Magnetization steps of spins 1/2 and 1 on a pair of butterflies linked at the wing tips

Sites 1, 2, 5, 6 have spin s = 1/2; sites 3, 4, 7, 8 have spin s = 1. H = Σ J Sᵢ·Sⱼ over 12 bonds:
J = 2 on 3–7, 4–8
J = 1 on 1–2, 1–3, 1–4, 2–3, 2–4, 5–6, 5–7, 5–8, 6–7, 6–8
Bound the lowest energy E(S) of each total spin. With M the total Sᶻ, which M are provably the ground state's in H − hM?

Bounds on E(S) are rounded outwards (lower ones down, upper ones up), and the largest ε is rounded up. Gaps, steps and percentages come from the printed numbers.

The polarized state has E(6) = 2×0.25 + 8×0.5 + 2×2 = 8.5. A magnon Σ uᵢS⁻ᵢ lowers this by ε if εuᵢ = Σⱼ J sⱼ(uᵢ − uⱼ). Here Σⱼ J sⱼ is 2.5 on {1,2,5,6} and 3 on {3,4,7,8}, which leads to ε(ε − 1)(ε − 3)³(ε − 5)(ε² − 7ε + 8) = 0. The largest ε is the top root of ε² − 7ε + 8, just under 5.5616. With each spin split into 2s spins 1/2, magnons are bosons whose hard cores and SᶻSᶻ repulsion (J > 0) only raise the energy, so E(6 − k) ≥ 8.5 − 5.5616k, and ε is the saturation field.

For S = 4, split H − 4M into solvable pieces, whose minima add up to a lower bound. S(A) sums the spins on the sites A, and a ⊗ b → c gives the sizes of two spins and of their sum. M′ is a piece's own M:
  −S₁·S₂ is least at 1/2 ⊗ 1/2 → 1: −0.25; likewise S₅·S₆
  2 S₃·S₇ − 2M′ is least at 1 ⊗ 1 → 0: 2×(−2) − 2×0 = −4; likewise S₄·S₈
  0.5 S(1,2,3)² − 2M′ is least at spin 1: 0.5×2 − 2×1 = −1; likewise S(1,2,4)², S(5,6,7)² and S(5,6,8)²
Bonds in several pieces get their full J: 2×1 − 1 = 1 on 1–2 (and bonds equivalent by symmetry). The pieces' fields total 2×2 = 4 on every site. Subtract the squares' s(s+1) terms, 7. The sum is −2×0.25 − 2×4 − 4×1 − 7 = −19.5, so at M = S, E(S) ≥ −19.5 + 4S.

A moment bound minimizes ⟨H⟩ requiring only ⟨O†O⟩ ≥ 0 for spin polynomials O of a given degree (at degree 3, scalars and vectors on connected sites), and that S² acts as S(S+1) in the moments used. From degree 2 it also uses two facts about a sector's lowest state: ⟨[H, Sᵢ·Sⱼ×Sₖ]⟩ = 0, and ⟨[O, [H, O]]⟩ ≥ 0 for O = Σ c Sᵢ·Sⱼ. At S = 4 the sizes are 7 (<0.1 s), 53 (<0.1 s) and 136 (0.1 s) moments. Certified bounds on E(S), with the pieces retuned for each S:
S | multiplets | magnons ≥ | pieces ≥ | degree 1 ≥ | degree 2 ≥ | degree 3 ≥ | trial ≤
5 | 7 | 2.938 | 2.500 | −4.253 | 2.595 | 2.938 | 2.939
4 | 24 | −2.624 | −3.500 | −8.449 | −2.307 | −2.158 | −2.144
3 | 52 | −8.185 | −7.500 | −11.700 | −6.170 | −5.914 | −5.853
2 | 76 | −13.747 | −11.500 | −14.052 | −8.920 | −8.838 | −8.810
1 | 72 | −19.308 | −12.500 | −15.563 | −10.488 | −10.440 | −10.408
0 | 30 | −24.870 | −13.500 | −16.298 | −11.189 | −11.160 | −11.158

Relative to the spectrum's width, about 8.5 + 11.158 = 19.658, the worst gaps to the trial energies are 70% for magnons (at S = 0), 14% for pieces (at S = 2), 37% for degree 1 (at S = 5), 1.7% for degree 2 (at S = 5) and 0.31% for degree 3 (at S = 3).

M = S is lowest wherever its trial energy − hS is below the lower bound − hS′ of every other spin S′. That proves these steps below saturation:
  M = 0 between h = 0 and −10.44 + 11.158 = 0.718
  M = 1 between h = −10.408 + 11.16 = 0.752 and −8.838 + 10.408 = 1.57
  M = 2 between h = −8.81 + 10.44 = 1.63 and −5.914 + 8.81 = 2.896
  M = 3 between h = −5.853 + 8.838 = 2.985 and −2.158 + 5.853 = 3.695
  M = 4 between h = −2.144 + 5.914 = 3.77 and 2.938 + 2.144 = 5.082
  M = 5 between h = 2.939 + 2.158 = 5.097 and 8.5 − 2.939 = 5.561
The widest of these, at 2/3 of the full M, spans 24% of the saturation field.